Two qubits with ZZ coupling, and two modes with anisotropic and transverse coupling

With Pauli matrices X, Y, Z and untruncated oscillators a and b, in units of a's quantum,
H = Z₁Z₂ + a†a + b†b + [(0.6X₁ − 0.3iY₁ + 0.3X₂ − 0.15iY₂)a† + h.c.] + 0.4(X₁ − X₂)(b + b†).
Bound the ground energy E from below, by sums of squares and by constraints on the ground state's moments.

Bounds are rounded outwards (lower ones down, upper ones up). Gaps and percentages come from the printed numbers, unless stated otherwise.

H is real and commutes with Z₁Z₂(−1)^(a†a + b†b). A Ritz state with up to 10 quanta gives E ≤ −1.41298373, which is S ≈ 0.413 below the uncoupled level at −1.000. Dropping the squares A†A with A = 0.6X₁ − 0.3iY₁ + 0.3X₂ − 0.15iY₂ + a and A†A with A = 0.4(X₁ − X₂) + b leaves −0.8825 − 0.36Z₁ − 0.09Z₂ − 0.04X₁X₂ − 0.09Y₁Y₂ + Z₁Z₂, so E ≥ −2.1822, a gap of 1.9 S.

Any other squares A†A may be dropped too, if what remains acts on the qubits alone. Letting A combine a, a†, b, b† and qubit operators of the same symmetry gives −1.5455, closing 83% of that gap. Further terms in A, the best pair first, with the runners-up in brackets:
Z₁a and Z₁a†: −1.4887, 90% closed (in their place, the pair with Y₁Y₂a would reach about −1.4959 and that with X₁X₂a −1.5086).
Y₁Y₂b and Y₁Y₂b†: −1.4392, 97% closed (in their place, the pair with iX₁Y₂a would reach about −1.4420 and that with Y₁Y₂a −1.4455).
iX₁Y₂a and iX₁Y₂a†: −1.4218, 99% closed (in their place, the pair with Y₁Y₂a would reach about −1.4242 and that with Z₁Z₂a −1.4286).
iY₁X₂b and iY₁X₂b†: −1.4182, 99% closed (in their place, the pair with Z₁b would reach about −1.4198 and that with iX₁Y₂b −1.4198).

Pruned and rounded, such a certificate is H = R + Σ Qᵢⱼvᵢ†vⱼ, with Q positive semidefinite and given by its lower triangle:
v = (X₁, X₂, iY₁Z₂, iZ₁Y₂, a, a†, b, b†, Z₁a, Z₁a†),
Q = [0.685; −0.001, 0.289; −0.365, −0.005, 0.253; 0.005, −0.135, 0.001, 0.106; 0.434, 0.213, −0.117, −0.065, 0.71; 0.166, 0.087, −0.117, −0.065, 0.095, 0.096; 0.294, −0.345, −0.078, 0.055, −0.002, −0.001, 0.94; 0.106, −0.055, −0.078, 0.055, 0.001, 0.002, 0, 0.06; −0.15, 0.097, 0.1, −0.075, 0, 0, −0.072, −0.072, 0.097; 0.15, −0.097, −0.1, 0.075, 0, 0, 0.072, 0.072, −0.095, 0.097].
Expanding reproduces H's terms with oscillators, for example:
X₁a: 0.434 + 0.166 = 0.6
iY₁a: 0.15 + 0.15 = 0.3
X₂a: 0.213 + 0.087 = 0.3
iY₂a: 0.075 + 0.075 = 0.15
X₁b: 0.294 + 0.106 = 0.4
X₂b: −0.345 − 0.055 = −0.4
a†a: 0.71 + 0.096 + 0.097 + 0.097 = 1
b†b: 0.94 + 0.06 = 1
X₁Z₂a: 0.1 − 0.1 = 0
iY₁Z₂a: 0.117 − 0.117 = 0
What remains is R = −1.586, so E ≥ −1.586. This short version closes 78% of the first gap.

Allowing every A that is linear in the oscillators is the same as minimizing ⟨H⟩ over moments of degree 2 with all ⟨A†A⟩ ≥ 0, and gives −1.4164. An eigenstate also has ⟨[H, O]⟩ = 0, which that optimum violates. Of the most violated cases, these four gain most, with shares from unrounded bounds:
[H, X₁a] = −0.6 − 0.3Z₁ − 0.3X₁X₂ + 0.15iX₁Y₂ − X₁a + 2iY₁Z₂a + 0.6(Z₁a² − Z₁a†a) has the mean 0.026. Imposed alone, it closes 7.5% of what is left.
[H, X₁Z₂a] = −0.6Z₂ + 0.15X₁X₂ − 0.3iX₁Y₂ − 0.3Z₁Z₂ + 2iY₁a − X₁Z₂a − 0.3(X₁X₂a² − X₁X₂a†a) − 0.6i(X₁Y₂a² + X₁Y₂a†a) + 0.6(Z₁Z₂a² − Z₁Z₂a†a) + 0.8i(X₁Y₂ab + X₁Y₂b†a) has the mean −0.025. Imposed alone, it closes 6.2% of what is left.
[H, iY₁a] = −0.3 − 0.6Z₁ − 0.3iY₁X₂ − 0.15Y₁Y₂ − iY₁a + 2X₁Z₂a − 1.2(Z₁a² + Z₁a†a) − 0.8(Z₁ab + Z₁b†a) has the mean −0.026. Imposed alone, it closes 2.9% of what is left.
[H, iY₁Z₂a] = −0.3Z₂ + 0.15iY₁X₂ + 0.3Y₁Y₂ − 0.6Z₁Z₂ + 2X₁a − iY₁Z₂a − 0.3i(Y₁X₂a² − Y₁X₂a†a) + 0.6(Y₁Y₂a² + Y₁Y₂a†a) − 1.2(Z₁Z₂a² + Z₁Z₂a†a) − 0.8(Y₁Y₂ab + Y₁Y₂b†a + Z₁Z₂ab + Z₁Z₂b†a) has the mean 0.026. Imposed alone, it closes 2.5% of what is left.
A ground state has ⟨O†[H, O]⟩ ≥ 0 as well, since O cannot lower its energy. The cases that limit the fourth moments are
O = a²: ⟨1.2X₁a†²a − 0.6iY₁a†²a + 0.6X₂a†²a − 0.3iY₂a†²a + 2a†²a²⟩ ≤ 0.
O = ab: ⟨0.4(X₁a†b†a − X₂a†b†a) + 0.6X₁a†b†b − 0.3iY₁a†b†b + 0.3X₂a†b†b − 0.15iY₂a†b†b + 2a†b†ab⟩ ≤ 0.
O = b²: ⟨0.8(X₁b†²b − X₂b†²b) + 2b†²b²⟩ ≤ 0.

In the table O runs over the products whose commutator fits the degree, and ⟨Oᵢ†[H, Oⱼ]⟩ is a positive matrix.
constraints | moments | lower bound | gap/S | time
degree 2: squares | 65 | −1.4164 | 0.0083 | 20 ms
and [H, O] | 65 | −1.4148 | 0.0044 | 20 ms
and O†[H, O] | 65 | −1.4148 | 0.0044 | 40 ms
degree 4: squares alone | 291 | −1.4164 | 0.0083 | 0.2 s
and O†[H, O] for O = a², ab, b² | 291 | −1.413027 | 1.0e-4 | 0.2 s
and [H, O] | 291 | −1.413004 | 4.9e-5 | 0.2 s
and O†[H, O] | 291 | −1.41298379 | 1.5e-7 | 0.8 s
Squares of degree 4 alone gain nothing, as their quartic terms cannot cancel. The solver's residuals are bounded with the ground state's ‖aᵏψ‖ ≤ 1.35ᵏ and ‖bᵏψ‖ ≤ 0.8ᵏ, which follow from taking those powers for O. Maximizing ⟨H⟩ under the last row's constraints gives E ≤ −1.41272 with no trial state.

With ⟨H⟩ held below the Ritz bound, the sixth row encloses these moments of the equal mixture of ground states:
moment | first row's optimum (uncertified) | proved
⟨Z₁Z₂⟩ | −0.740 | [−0.7463, −0.7461]
⟨X₁a⟩ | −0.385 | [−0.3685, −0.3683]
⟨iY₁a⟩ | −0.223 | [−0.2263, −0.2261]
⟨X₂a⟩ | −0.196 | [−0.1841, −0.1836]
⟨iY₂a⟩ | 0.055 | [0.0556, 0.0558]
⟨X₁b⟩ | −0.112 | [−0.1109, −0.1106]
⟨X₂b⟩ | 0.151 | [0.1557, 0.1560]
⟨a²⟩ | 0.232 | [0.2165, 0.2169]
⟨a†a⟩ | 0.169 | [0.1557, 0.1560]